A semiclassical series with a proved remainder for a deep well in hyperbolic space

(a) A particle in three-dimensional hyperbolic space of curvature −1 has H = −∇² + V with V = g²F² and F = (2 cosh²r + 3 sech²r) tanh r (ħ²/2m = 1), where r is the distance from a fixed point. E₀ is its lowest energy. Enclose E₀ for every g > 0.
(b) As in (a), with F = (cosh²r + 2 sech²r) tanh r.

Bounds are rounded outwards (lower ones down, upper ones up). Percentage gaps come from the rounded numbers as printed.

(a) The ground state has no node, so work among radial states. Here ∇²ψ = ψ″ + 2ψ′ coth r, with weight sinh²r. Put y = sech²r ∈ (0, 1], so that y′ = −2y tanh r, tanh²r = 1 − y.

If exp(−∫W) decays, E₀ lies between the extremes of the local energy U = V + div W − W², where div W = W′ + 2W coth r. With W = gF + W₁, U = g(div F − 2FW₁) + A, where A = div W₁ − W₁². F grows while the corrections stay bounded, so the decay is assured.

Here div F = 8/y − 2 + 9y², which is 15 where F = 0. W₁ = −((−8 + 9y + 9y²)/(2(2 + 3y²))) tanh r makes the bracket equal to that everywhere, and A = 3y(80 + 57y − 255y² + 9y³ + 9y⁴)/(4(2 + 3y²)²). Now
  (2 + 3y²)²(A + 3) = 12 + 60y + 315y²/4 − 765y³/4 + 135y⁴/4 + 27y⁵/4 = (1 − y)[y²(1 − y)(189/4 + 27y/4) + 207y²/2 + 72y + 12] ≥ 0
  (2 + 3y²)²(27/8 − A) = 27/2 − 60y − 9y²/4 + 765y³/4 + 189y⁴/8 − 27y⁵/4 = (y − 1/3)²[y²(153/8 − 27y/4) + 819y/4 + 929/8] + 16(y − 1/6)² + 11/72 ≥ 0
so 15g − 3 ≤ E₀ ≤ 15g + 27/8.

At three couplings, the last bounds on E₀ and their gap as a share of the energy itself are
g | lower | upper | numerical (uncertified) | gap
1 | 12.0 | 18.4 | 14.5 | 44%
4 | 57.0 | 63.4 | 57.7 | 11%
16 | 237.0 | 243.4 | 237.1 | 2.7%

(b) Here div F = 4/y − 1 + 6y², which is 9 where F = 0. W₁ = −((−2 + 3y + 3y²)/(1 + 2y²)) tanh r makes the bracket equal to that everywhere, and A = 3y(6 + 4y − 24y² + y³ + y⁴)/(1 + 2y²)². Now
  (1 + 2y²)²(A + 4) = 4 + 18y + 28y² − 72y³ + 19y⁴ + 3y⁵ = (1 − y)[y²(1 − y)(25 + 3y) + 25y² + 22y + 4] ≥ 0
  (1 + 2y²)²(7/2 − A) = 7/2 − 18y + 2y² + 72y³ + 11y⁴ − 3y⁵ = y(y − 1/3)²[y(9 − 3y) + 235/3] + (479/9)(y − 1/4)² + (25/144 − 5y/54) ≥ 0
so 9g − 4 ≤ E₀ ≤ 9g + 7/2.

At three couplings, the last bounds on E₀ and their gap as a share of the energy itself are
g | lower | upper | numerical (uncertified) | gap
2 | 14.0 | 21.5 | 16.3 | 46%
8 | 68.0 | 75.5 | 68.5 | 11%
32 | 284.0 | 291.5 | 284.1 | 2.6%